Building Bazley's bound for ¹Σ⁺, ³Σ⁺ and ³Π in He₂H³⁺ (line with spacings R and 5R/4, R = 1.25 bohr)

Two electrons move in the continuum around fixed nuclei: He(1), H and He(2) lie on a line in that order, with spacings R and 5R/4, where R = 1.25. In atomic units Ĥ = h₁ + h₂ + 1/r₁₂, with h = −∇²/2 − 2/r_He(1) − 1/r_H − 2/r_He(2). Energies omit the nuclear repulsion, 2/1.25 + 2/1.563 + 4/2.813 ≈ 4.302. The point group is C∞v, of whose rotations about the z axis only multiples of 45° are used to sort the states. In each of the sectors ¹Σ⁺ (totally symmetric), ³Σ⁺ and ³Π (transforming like x), the levels are E₀ ≤ E₁ ≤ …, with each multiplet counted once. Which configurations carry the lower bound on E₀?

Bounds are rounded outwards (lower ones down, upper ones up). Gaps and percentages come from the printed numbers.

The states of h below −0.57 are counted by the eigenvalues above 1 of its Birman–Schwinger kernel. Expanding that in 1950 Sturmians, with a bound on the rest, shows that eigenvalue number 32 is at most 0.965, so there are only 31: 11×σ + 6×π + 3×δ + φ. Gaussian orbitals |i⟩ approximate those, and 3×π + 4×σ + δ more, marked °, allow for correlation. Bounds on their residuals prove h ≥ Σ eᵢ|i⟩⟨i| − 0.57(1 − P), where P projects on all 43. These are the main ones used below, with their radius about the centre of charge, their mean inverse distance from each kind of centre (which shows where they sit) and their e:

orbital | √⟨r²⟩ | ⟨1/r_He(1)⟩ | ⟨1/r_H⟩ | ⟨1/r_He(2)⟩ | e
1σ | 1.36 | 1.51 | 1.04 | 0.66 | −3.673
2σ | 1.57 | 0.79 | 0.70 | 1.65 | −3.351
3σ | 1.50 | 0.92 | 1.18 | 0.82 | −2.234
1π | 1.91 | 0.56 | 0.66 | 0.51 | −1.823
4σ | 2.7 | 0.50 | 0.51 | 0.42 | −1.472
2π | 2.4 | 0.50 | 0.48 | 0.52 | −1.368
5σ | 3.2 | 0.42 | 0.40 | 0.50 | −1.292
3π | 3.8 | 0.33 | 0.37 | 0.31 | −0.972
8σ | 4.8 | 0.28 | 0.29 | 0.26 | −0.813
9σ | 5.5 | 0.25 | 0.24 | 0.27 | −0.720
12σ° | 3.0 | 0.91 | 0.83 | 0.76 | −0.370
13σ° | 3.4 | 0.63 | 0.63 | 0.71 | −0.255
9π° | 3.5 | 0.53 | 0.76 | 0.48 | −0.150

Without repulsion a configuration has its bare energy, the sum of its e. A state with an electron outside P is only known to lie above −3.673 − 0.57 = −4.243, a ceiling on every bound from these orbitals. Bazley's projection restores part of the repulsion: by Cauchy–Schwarz, 1/r₁₂ is at least the operator that is (Q r₁₂ Q)⁻¹ on a set Q of configurations and 0 elsewhere, so that replacement lowers every level. A bound is set either by an eigenvalue of the matrix inside Q or by something left outside. Q starts from the lowest configuration. Each later step adds the lowest one outside if that holds the bound down, and otherwise the one that gains most at that step. The first few give a certificate: with their bare energies D on a diagonal and a rounded matrix M ≥ Q r₁₂ Q, completing squares in D + M⁻¹ − x leaves as many negative ones as there are eigenvalues below x. That is done with the exact M⁻¹ and shown rounded, without terms under 0.0005, and rounding M and x can leave it a little below the table's row for the same configurations. The conclusions use each table's last row, and not these short certificates.

¹Σ⁺ has 15·16/2 (σ⊗σ) + 9·10/2 (π⊗π) + 4·5/2 (δ⊗δ) + 1·2/2 (φ⊗φ) = 176 configurations. From above, 256 correlated Gaussians give −6.6802, which leaves 0.6658 to recover from bare (1σ)².

added to Q | its bare energy | bound set by | E₀ ≥ | recovered
(1σ)² | −3.673 − 3.673 = −7.346 | 1σ 2σ | −7.024 | 48.4%
1σ 2σ | −3.673 − 3.351 = −7.024 | Q's matrix | −6.728 | 92.8%
1σ 3σ | −3.673 − 2.234 = −5.907 | Q's matrix | −6.721 | 93.9%
1σ 4σ | −3.673 − 1.472 = −5.145 | Q's matrix | −6.714 | 94.9%
1σ 12σ° | −3.673 − 0.370 = −4.043 | Q's matrix | −6.711 | 95.4%
1σ 8σ | −3.673 − 0.813 = −4.486 | Q's matrix | −6.708 | 95.8%
(3σ)² | −2.234 − 2.234 = −4.468 | Q's matrix | −6.706 | 96.1%
all 176 |  | Q's matrix | −6.693 | 98.1%

For the first three, with x = −6.722:

rows of M | rows of M⁻¹, to four decimals | diagonal of D + M⁻¹ − x
1.511  −0.435  0.162 | 0.7191  0.1894  −0.0252 | 0.0951
−0.435  1.599  −0.392 | 0.1894  0.7134  0.1487 | 0.4114
0.162  −0.392  1.674 | −0.0252  0.1487  0.6346 | 1.4496

The quadratic form is about 1.450(v₃ − 0.017v₁ + 0.103v₂)² + 0.396(v₂ + 0.485v₁)² + 0.0015v₁². Outside Q nothing is below (2σ)² at −6.702, so E₀ ≥ −6.722, against the table's −6.721.

³Σ⁺ has 15·14/2 (σ⊗σ) + 9·8/2 (π⊗π) + 4·3/2 (δ⊗δ) = 147 configurations. From above, 256 correlated Gaussians give −6.6004, which leaves 0.4236 to recover from bare 1σ 2σ.

added to Q | its bare energy | bound set by | E₀ ≥ | recovered
1σ 2σ | −3.673 − 3.351 = −7.024 | Q's matrix | −6.633 | 92.3%
2σ 3σ | −3.351 − 2.234 = −5.585 | Q's matrix | −6.618 | 95.8%
1σ 5σ | −3.673 − 1.292 = −4.965 | Q's matrix | −6.616 | 96.3%
1σ 13σ° | −3.673 − 0.255 = −3.928 | Q's matrix | −6.615 | 96.6%
1σ 3σ | −3.673 − 2.234 = −5.907 | Q's matrix | −6.614 | 96.8%
1σ 9σ | −3.673 − 0.720 = −4.393 | Q's matrix | −6.613 | 97.0%
2σ 4σ | −3.351 − 1.472 = −4.823 | Q's matrix | −6.612 | 97.3%
all 147 |  | Q's matrix | −6.606 | 98.7%

For the first three, with x = −6.618:

rows of M | rows of M⁻¹, to four decimals | diagonal of D + M⁻¹ − x
2.56  −0.55  −0.24 | 0.4143  0.0994  0.0251 | 0.0083
−0.55  2.25  0.17 | 0.0994  0.4700  −0.0170 | 1.5030
−0.24  0.17  3.29 | 0.0251  −0.0170  0.3067 | 1.9597

The quadratic form is about 1.960(v₃ + 0.013v₁ − 0.009v₂)² + 1.503(v₂ + 0.066v₁)² + 0.0014v₁². Outside Q nothing is below 1σ 3σ at −5.907, so E₀ ≥ −6.618, against the table's −6.616.

³Π has 15·9 (σ⊗π) + 9·4 (π⊗δ) + 4·1 (δ⊗φ) = 175 configurations. From above, 256 correlated Gaussians give −5.0108, which leaves 0.4852 to recover from bare 1σ 1π.

added to Q | its bare energy | bound set by | E₀ ≥ | recovered
1σ 1π | −3.673 − 1.823 = −5.496 | 2σ 1π | −5.174 | 66.4%
2σ 1π | −3.351 − 1.823 = −5.174 | Q's matrix | −5.052 | 91.5%
1σ 3π | −3.673 − 0.972 = −4.645 | Q's matrix | −5.045 | 93.0%
2σ 2π | −3.351 − 1.368 = −4.719 | 1σ 2π | −5.041 | 93.8%
1σ 2π | −3.673 − 1.368 = −5.041 | Q's matrix | −5.040 | 94.0%
1π 4σ | −1.823 − 1.472 = −3.295 | Q's matrix | −5.036 | 94.8%
1σ 9π° | −3.673 − 0.150 = −3.823 | Q's matrix | −5.034 | 95.2%
all 175 |  | Q's matrix | −5.017 | 98.7%

For the first three, with x = −5.048:

rows of M | rows of M⁻¹, to four decimals | diagonal of D + M⁻¹ − x
2.26  −0.05  −0.45 | 0.4534  0.0096  0.0538 | 0.0054
−0.05  2.36  0.00 | 0.0096  0.4239  0.0011 | 0.2979
−0.45  0.00  3.79 | 0.0538  0.0011  0.2702 | 0.6732

The quadratic form is about 0.673(v₃ + 0.080v₁ + 0.002v₂)² + 0.298(v₂ + 0.032v₁)² + 0.0008v₁². Outside Q nothing is below 1σ 2π at −5.041, so E₀ ≥ −5.048, against the table's −5.045.

Taking out of the full Q every configuration with an orbital of one symmetry lowers the bounds by:

orbitals | ¹Σ⁺ | ³Σ⁺ | ³Π
σ | 0.653 (to bare (1σ)²) | 0.418 (to bare 1σ 2σ) | 0.479 (to bare 1σ 1π)
π | 0.006 | 0.002 | 0.479 (to bare 1σ 1π)
δ | under 0.001 | under 0.001 | 0.004
φ | under 0.001 | unused | under 0.001

The full bounds took 40 s. In the vector that attains each (uncertified), the slack comes from the projected repulsion and from replacing h by e. Those two parts reach from the unrounded bound up to that vector's own true energy, and so need not add up to the gap to the Gaussians' upper bound. That gap is also given relative to the ionization energy (the ion's ground energy, from a separate trial function, less this level's upper bound: −3.671 + 6.680 = 3.009 for ¹Σ⁺, −3.671 + 6.600 = 2.929 for ³Σ⁺, −3.671 + 5.010 = 1.339 for ³Π).

sector | leading weights | true − projected repulsion | ⟨h₁ + h₂⟩ − bare | gap
¹Σ⁺ | (1σ)² 0.672, 1σ 2σ 0.213, (2σ)² 0.105 | 0.5122 − 0.5017 = 0.0105 | 0.0042 | 0.0128 (0.43%)
³Σ⁺ | 1σ 2σ 0.993, 2σ 3σ 0.0052, 1σ 3σ 0.00083 | 0.4092 − 0.4075 = 0.0017 | 0.0042 | 0.0056 (0.19%)
³Π | 1σ 1π 0.958, 1σ 2π 0.014, 2σ 2π 0.011 | 0.4509 − 0.4468 = 0.0041 | 0.0031 | 0.0062 (0.46%)